Certifying the spin gap of the dication of heptalene in the Hubbard model

The neutral parent is C₁₂H₁₀, with the SMILES C1=CC=C2C=CC=CC=C2C=C1. Its 12 carbons, numbered in that order, have one π orbital each, and the 13 bonds are 1–2–…–12, 1–12 and 4–10. The Hamiltonian is H = −t Σ hᵢⱼ + U Σ nᵢ↑nᵢ↓, where hᵢⱼ = Σσ (c†ᵢσ cⱼσ + h.c.) hops along a bond. Here t = 1 and U = 3, so energies are in units of t.

For 10 π electrons in this finite lattice model, E(S) is the lowest energy with total spin S. Which spin lies lowest, and by how much?

Bounds are rounded outwards (lower ones down, upper ones up). Gaps and percentages come from the rounded numbers.

The Hückel levels are −2.278, −1.732, −1.481, −1.317, −1, 0, 0.311, 0.705, 1, 1.732, 1.891 and 2.170, so 10 free electrons close a shell below a gap of 1.000. Atom by atom, the frontier orbitals are (0, 0.35, 0.35, 0, −0.35, −0.35, 0, 0.35, 0.35, 0, −0.35, −0.35) at −1 and (0.41, 0, −0.41, 0, 0.41, 0, −0.41, 0, 0.41, 0, −0.41, 0) at 0. The table has the first four of the six possible spins.

S | multiplets | free electrons | E(S) ≤ (Lanczos vector)
0 | 169,884 | −15.62 | −10.853
1 | 283,140 | −14.62 | −10.129
2 | 141,570 | −12.99 | −9.064
3 | 30,030 | −10.80 | −7.760

The trial states suggest Δ = E(1) − E(0) ≈ 0.724, but a positive lower bound on Δ needs a lower bound on E(1) above −10.853. We minimize ⟨H⟩ over moments for which ⟨A†B⟩ is a positive semidefinite matrix, and verify the dual solution in interval arithmetic. The sector enters as ⟨A†Z⟩ = 0 for Z = Σnᵢ − 10 and the total Sᶻ − S and S⁺, which annihilate a multiplet's top state. Moments are averaged over the four permutations of the atoms that preserve H. Rung 0 draws A and B from 1, cᵢσ, nᵢ, nᵢ↑nᵢ↓, cᵢ↑cᵢ↓ and the spins Sᵢ, and each later rung adds a family, all together with adjoints, spin-rotated images and i ↔ j.

rung | added | moments | seconds | E(0) ≥ | E(1) ≥ | Δ ≥ | Δ ≤
0 | – | 147 and 261 | 0.4 | −15.619 | −14.619 | −3.766 | 5.490
1 | nᵢ↓cᵢ↑ on the 12 atoms | 202 and 371 | 0.4 | −11.699 | −11.306 | −0.453 | 1.570
2 | Sᶻᵢcⱼ↑ + S⁻ᵢcⱼ↓ on the 13 bonds | 416 and 810 | 1.9 | −11.221 | −10.690 | 0.163 | 1.092
3 | Sᶻᵢcₖ↑ + S⁻ᵢcₖ↓ on the 16 pairs i, k two bonds apart | 864 and 1781 | 11 | −11.120 | −10.622 | 0.231 | 0.991
4 | c†ᵢσ cⱼσ′ and cᵢσ cⱼσ′ on the 13 bonds | 1094 and 2376 | 23 | −11.119 | −10.614 | 0.239 | 0.990
5 | nᵢcⱼ↑ on the 13 bonds | 1569 and 3345 | 60 | −11.076 | −10.535 | 0.318 | 0.947

Rung 2 is the first to prove Δ > 0, and the last bracket is 87% as wide as the expected gap. For the other spins, rung 1 without the condition on S⁺ gives E(S) ≥ −10.332 for all S ≥ 2. So the ground state is a singlet, and these bounds put every other spin at least 0.318 higher. The differences of each rung's two lower bounds, 0.393, 0.531, 0.498, 0.505 and 0.541 from rung 1 on, are only estimates. At rung 3, a rotation-invariant mixture with only ⟨S²⟩ ≥ 2 has 864 moments and gives E(1) ≥ −11.120, a loss of 0.498. Keeping Sᶻ = 1 but dropping the condition on S⁺ gives −10.623, a loss of 0.001.

Some uncertified moments at rung 5, beside the symmetry-averaged trial states', are:

moment | S = 0, optimum | S = 0, trial | S = 1, optimum | S = 1, trial
⟨Sᶻ₁⟩ | 0.000 | 0.000 | 0.084 | 0.082
⟨Sᶻ₂⟩ | 0.000 | 0.000 | 0.070 | 0.047
⟨Sᶻ₃⟩ | 0.000 | 0.000 | 0.126 | 0.179
⟨Sᶻ₄⟩ | 0.000 | 0.000 | 0.026 | −0.034
⟨h₁₂⟩ | 1.127 | 1.128 | 1.083 | 1.134
⟨h₂₃⟩ | 1.186 | 1.212 | 1.039 | 0.987
⟨h₃₄⟩ | 1.002 | 0.991 | 0.978 | 0.963
⟨h₄,₁₀⟩ | 0.902 | 0.938 | 0.852 | 0.953
electrons per orbital at −1.317 | 1.853 | 1.889 | 1.706 | 1.873
electrons per orbital at −1.000 | 1.799 | 1.856 | 1.298 | 1.010
electrons per orbital at 0.000 | 0.221 | 0.096 | 0.762 | 0.963
electrons per orbital at 0.311 | 0.143 | 0.089 | 0.289 | 0.083

For other values of U the first rungs give these lower bounds on Δ.

U | E(0) ≤ | E(1) ≤ | difference | rung 1 | rung 2 | rung 3 | rung 4
1 | −13.705 | −12.804 | 0.901 | 0.611 | 0.761 | 0.789 | 0.790
2 | −12.128 | −11.318 | 0.810 | 0.059 | 0.455 | 0.506 | 0.510
4 | −9.839 | −9.194 | 0.645 | −0.884 | −0.088 | −0.005 | 0.006
8 | −7.497 | −7.069 | 0.428 | −1.908 | −0.661 | −0.520 | −0.497
16 | −5.901 | −5.643 | 0.258 | −2.557 | −1.007 | −0.768 | −0.747